Two-electron density-matrix bounds for H₂BOH⁺ with O–H3 at 1.6 Å, (5e, 5o)

The model geometry is planar C2v, with these bond lengths in Å: B–O 1.25; B–H1, B–H2 1.27; O–H3 0.97. Angles: B–O–H3 180°, H1–B–O 131°. From there O–H3 is set to 1.6 Å, the pieces moving rigidly. H is the Coulomb Hamiltonian of 5 electrons in the 5 natural orbitals of a ²B₂ CASSCF/def2-SVP solution, with 5 inner orbitals (4 a₁, 1 b₂) kept full. This finite model is defined by its integrals in double precision, and its lower bounds say nothing about the continuum.

Orbitals (C2v labels; main atomic weights):
1 (b₁): π(B–O); O 2p 83%, B 2p 16%
2 (a₁): σ(O–H3); O 2p 61%, O 2s 19%
3 (b₂): σ(B–H); H1/H2 1s 56%, B 2p 23%
4 (a₁): σ*(O–H3); H3 1s 66%, O 2p 14%, non-valence 16%
5 (b₁): π*(B–O); B 2p 57%, O 2p 12%, non-valence 31%

The determinant Φ with occupations |22100⟩ and unpaired spins up lies at −100.7144 hartree. E is H's lowest doublet eigenvalue, in millihartree (mEh) from there, and −E will be called the correlation energy. How closely does each positivity condition bound E, and what does it forbid?

Energy bounds are rounded outwards (lower ones down, upper ones up). The gaps and percentages that follow come from the printed numbers, and are rounded down where marked ≥.

⟨H⟩ is linear in the one- and two-electron density matrices (the moments), so its minimum under conditions that every state obeys is a lower bound, here certified in interval arithmetic. The minimizing moments are called the optimum. With annihilators a, occupations n = a†a and their total N, ⟨B†B⟩ ≥ 0 for any linear combination B of monomials aa (D), a†a† (Q) or a†a (G). For aaa (T1) or a†aa (T2), the three-electron terms cancel in ⟨B†B + BB†⟩ ≥ 0. With S_z = S = 1/2, the sum rules are ⟨X(N↑ − 3)⟩ = ⟨X(N↓ − 2)⟩ = ⟨XS₊⟩ = 0 for X = 1 or a†a. They fix 3 ↑↑, 6 ↑↓ and 1 ↓↓ electron pairs, and 1, 6 and 3 hole pairs. The 153 distinct moments fill blocks of these sizes.
operators | A₁ | A₂ | B₁ | B₂
D, Q, ΔS_z = 0 | 9 | 4 | 8 | 4
D, Q, ΔS_z = ±1 | 2 | 2 | 4 | 2
G, ΔS_z = 0 | 18 | 8 | 16 | 8
G, ΔS_z = ±1 | 9 | 4 | 8 | 4
T1, ΔS_z = ±1/2 | 14 | 12 | 14 | 10
T1, ΔS_z = ±3/2 | 2 | 4 | 2 | 2
T2, ΔS_z = ±1/2 | 52 | 36 | 52 | 35
T2, ΔS_z = ±3/2 | 14 | 12 | 14 | 10

H couples Φ by V = 198 mEh to a function with occupations |20120⟩ that lies Δ = 1372 above it, so those two alone reach about Δ/2 − √(V² + Δ²/4) = −28. Full CI (19 ²B₂ functions) gives a state Ψ with the leading weights |22100⟩ 0.965, |20120⟩ 0.016, |11111⟩ 0.0092, |02102⟩ 0.0084, |00122⟩ 0.00036, |21110⟩ 0.00020 and occupations 1.973, 1.957, 1.000, 0.043, 0.027. Ψ proves E ≤ −61.4776 and is numerically exact, so a lower bound's gap to that is its own slack. Among cheaper upper bounds, CISD (14 functions) gives −60.16 and CISDT (18 functions) gives −60.41, with excitations counted by orbital occupations.

In the ladder, Pauli caps each spin orbital at one electron. An eigenvalue is the least value of a condition's mean square over B with coefficients of norm 1, and the last column has those below −10⁻⁵ of the next two conditions, at each optimum.
conditions | E ≥ | gap | gap over −E | seconds | eigenvalues
D | −913 | 851.5224 | 1385% | 0.02 | Q −1.5, G −3.8
D+Pauli | −713 | 651.5224 | 1060% | 0.01 | Q −0.94, G −2.2
DQ | −189.9 | 128.4224 | 209% | 0.02 | G −0.32, T1 −0.14
DG | −64.78 | 3.3024 | 5.4% | 0.04 | Q −0.013, T1 −0.013
DQG | −63.338 | 1.8604 | 3.0% | 0.05 | T1 −0.0029, T2 −0.0050
DQG+T1 | −62.074 | 0.5964 | 0.97% | 0.08 | T2 −0.00076
DQG+T2 | −61.6419 | 0.1643 | 0.27% | 0.2 | –
DQG+T1+T2 | −61.6413 | 0.1637 | 0.27% | 0.3 | –

D alone lets orbital 3 [σ(B–H)] hold 2.50 electrons, and Pauli closes 23% of the D gap.

The D+Pauli optimum violates Q, for example on orbital 3 [σ(B–H)]. For B = a†₃↑a†₃↓, B†B = (1−n₃↑)(1−n₃↓) = 1 − n₃↑ − n₃↓ + n₃↑n₃↓ has the rounded mean 0.000 in Ψ, but −0.889 in that optimum. In all, Q closes 80% of the D+Pauli gap. Imposing this inequality alone gives E ≥ −610, or 20% of the gain from Q.

The DQ optimum violates G, for example on orbitals 1 [π(B–O)], 2 [σ(O–H3)], 4 [σ*(O–H3)] and 5 [π*(B–O)]. Take B₁ = a†₄↑a₂↑, B₂ = a†₅↓a₁↓ and B₃ = a†₁↑a₅↑.
rounded mean of | Ψ | DQ
B₁†B₁ = n₂↑(1−n₄↑) = n₂↑ − n₂↑n₄↑ | 0.978 | 0.943
B₂†B₂ = n₁↓(1−n₅↓) = n₁↓ − n₁↓n₅↓ | 0.986 | 0.943
B₃†B₃ = (1−n₁↑)n₅↑ = n₅↑ − n₁↑n₅↑ | 0.013 | 0.057
B₁†B₂ = a†₂↑a₄↑a†₅↓a₁↓ = −a†₂↑a†₅↓a₄↑a₁↓ | 0.008 | 0.000
B₁†B₃ = a†₂↑a₄↑a†₁↑a₅↑ = −a†₁↑a†₂↑a₅↑a₄↑ | −0.034 | −0.231
B₂†B₃ = a†₁↓a₅↓a†₁↑a₅↑ = a†₁↑a†₁↓a₅↓a₅↑ | −0.092 | −0.232
For B = B₁ + B₂ + 3B₃, the last column gives ⟨B†B⟩ = 0.943 + 0.943 + 9×0.057 + 2×0.000 − 6×0.231 − 6×0.232 = −0.379, against 1.341 in Ψ. In all, G closes 99% of the DQ gap. Imposing this 3×3 block alone gives E ≥ −174.1, or 12% of the gain from G. All of G on these 4 orbitals gives E ≥ −65.74, or 98% of that gain.

The DG optimum violates Q, for example on orbitals 1 [π(B–O)], 2 [σ(O–H3)] and 4 [σ*(O–H3)]. Take B₁ = a†₄↑a†₄↓, B₂ = a†₂↑a†₂↓ and B₃ = a†₁↑a†₁↓.
rounded mean of | Ψ | DG
B₁†B₁ = (1−n₄↑)(1−n₄↓) = 1 − n₄↑ − n₄↓ + n₄↑n₄↓ | 0.9739 | 0.9739
B₂†B₂ = (1−n₂↑)(1−n₂↓) = 1 − n₂↑ − n₂↓ + n₂↑n₂↓ | 0.0167 | 0.0186
B₃†B₃ = (1−n₁↑)(1−n₁↓) = 1 − n₁↑ − n₁↓ + n₁↑n₁↓ | 0.0089 | 0.0103
B₁†B₂ = a₄↓a₄↑a†₂↑a†₂↓ = a†₂↑a†₂↓a₄↓a₄↑ | −0.1265 | −0.1337
B₁†B₃ = a₄↓a₄↑a†₁↑a†₁↓ = a†₁↑a†₁↓a₄↓a₄↑ | −0.0113 | −0.0267
B₂†B₃ = a₂↓a₂↑a†₁↑a†₁↓ = a†₁↑a†₁↓a₂↓a₂↑ | 0.0025 | −0.0046
For B = B₁ + 5B₂ + 3B₃, the last column gives ⟨B†B⟩ = 0.9739 + 25×0.0186 + 9×0.0103 − 10×0.1337 − 6×0.0267 − 30×0.0046 = −0.1036, against 0.2137 in Ψ. In all, Q closes 44% of the DG gap. Imposing this 3×3 block alone gives E ≥ −64.43, or 24% of the gain from Q. All of Q on these 3 orbitals gives E ≥ −64.33, or 31% of that gain.

The DQG optimum violates T1, for example on orbitals 1 [π(B–O)], 2 [σ(O–H3)], 4 [σ*(O–H3)] and 5 [π*(B–O)]. Take B₁ = a₄↑a₂↓a₁↓ and B₂ = a₅↓a₁↓a₁↑ (braces are anticommutators).
rounded mean of | Ψ | DQG
{B₁†, B₁} = n₁↓n₂↓n₄↑ + (1−n₁↓)(1−n₂↓)(1−n₄↑) = 1 − n₁↓ − n₂↓ − n₄↑ + n₁↓n₂↓ + n₁↓n₄↑ + n₂↓n₄↑ | 0.0024 | 0.0024
{B₂†, B₂} = n₁↑n₁↓n₅↓ + (1−n₁↑)(1−n₁↓)(1−n₅↓) | 0.0003 | −0.0002
{B₁†, B₂} = −[n₁↓ + (1−n₁↓)]a†₂↓a†₄↑a₅↓a₁↑ = −a†₂↓a†₄↑a₅↓a₁↑ | −0.0008 | −0.0019
The last column's −0.0002 for B₂ is already impossible, and the cross term makes it worse. For B = B₁ + B₂, ⟨B†B + BB†⟩ = 0.0024 − 0.0002 − 2×0.0019 = −0.0016, against 0.0011 in Ψ. In all, T1 closes 68% of the DQG gap. Imposing this 2×2 block alone gives E ≥ −63.293, or 3.6% of the gain from T1. All of T1 on these 4 orbitals gives E ≥ −62.088, or 99% of that gain.

The DQG optimum violates T2, for example on orbitals 1 [π(B–O)], 2 [σ(O–H3)], 4 [σ*(O–H3)] and 5 [π*(B–O)]. Take B₁ = a†₁↓a₂↑a₁↑ and B₂ = a†₄↓a₅↑a₁↑.
rounded mean of | Ψ | DQG
{B₁†, B₁} = n₁↑(1−n₁↓)n₂↑ + (1−n₁↑)n₁↓(1−n₂↑) = n₁↓ − n₁↑n₁↓ + n₁↑n₂↑ − n₁↓n₂↑ | 0.0024 | 0.0029
{B₂†, B₂} = n₁↑(1−n₄↓)n₅↑ + (1−n₁↑)n₄↓(1−n₅↑) | 0.0003 | −0.0003
{B₁†, B₂} = [n₁↑ + (1−n₁↑)]a†₂↑a†₄↓a₅↑a₁↓ = a†₂↑a†₄↓a₅↑a₁↓ | 0.0008 | 0.0018
The last column's −0.0003 for B₂ is already impossible, and the cross term makes it worse. For B = B₁ − 2B₂, ⟨B†B + BB†⟩ = 0.0029 − 4×0.0003 − 4×0.0018 = −0.0055, against 0.0004 in Ψ. In all, T2 closes 91% of the DQG gap. Imposing this 2×2 block alone gives E ≥ −63.238, or 5.9% of the gain from T2. All of T2 on these 4 orbitals gives E ≥ −61.6773, or 98% of that gain.

T2 closes 73% of the DQG+T1 gap. Its eigenvalue −0.00076 at that optimum belongs to B = 0.51 n₄↑a₂↑ − 0.38 a†₂↓a₄↓a₂↑ + 0.30 n₄↓a₂↑ + 0.27 a†₁↓a₅↓a₂↑ + 0.26 a†₁↑a₅↑a₂↑ + …

The optima's moments, here and above, are uncertified. In this selection, n with no arrow counts both spins, and S is an orbital's spin.
rounded mean of | Ψ | DQG+T1+T2 | DQG+T1 | DQG | DQ
n₁ | 1.973 | 1.972 | 1.972 | 1.971 | 1.886
n₂ | 1.957 | 1.957 | 1.956 | 1.955 | 1.886
n₃ | 1.000 | 1.000 | 1.000 | 1.000 | 1.000
n₄ | 0.043 | 0.043 | 0.044 | 0.046 | 0.114
n₅ | 0.027 | 0.028 | 0.028 | 0.029 | 0.114
a†₄↑a†₄↓a₂↓a₂↑ | −0.126 | −0.126 | −0.127 | −0.134 | −0.231
a†₅↑a†₅↓a₁↓a₁↑ | −0.092 | −0.093 | −0.093 | −0.101 | −0.232
a†₅↑a†₅↓a₂↓a₂↑ | −0.012 | −0.012 | −0.012 | −0.020 | −0.015
S₁·S₅ | −0.006 | −0.006 | −0.006 | −0.005 | 0.000
S₂·S₄ | −0.006 | −0.006 | −0.006 | −0.005 | −0.001

So −61.6413 ≤ E ≤ −61.4776. CISD provably holds at least 60.16/63.338 ≥ 94.9% of the correlation energy by DQG, and 60.16/61.6413 ≥ 97.5% by DQG+T1+T2.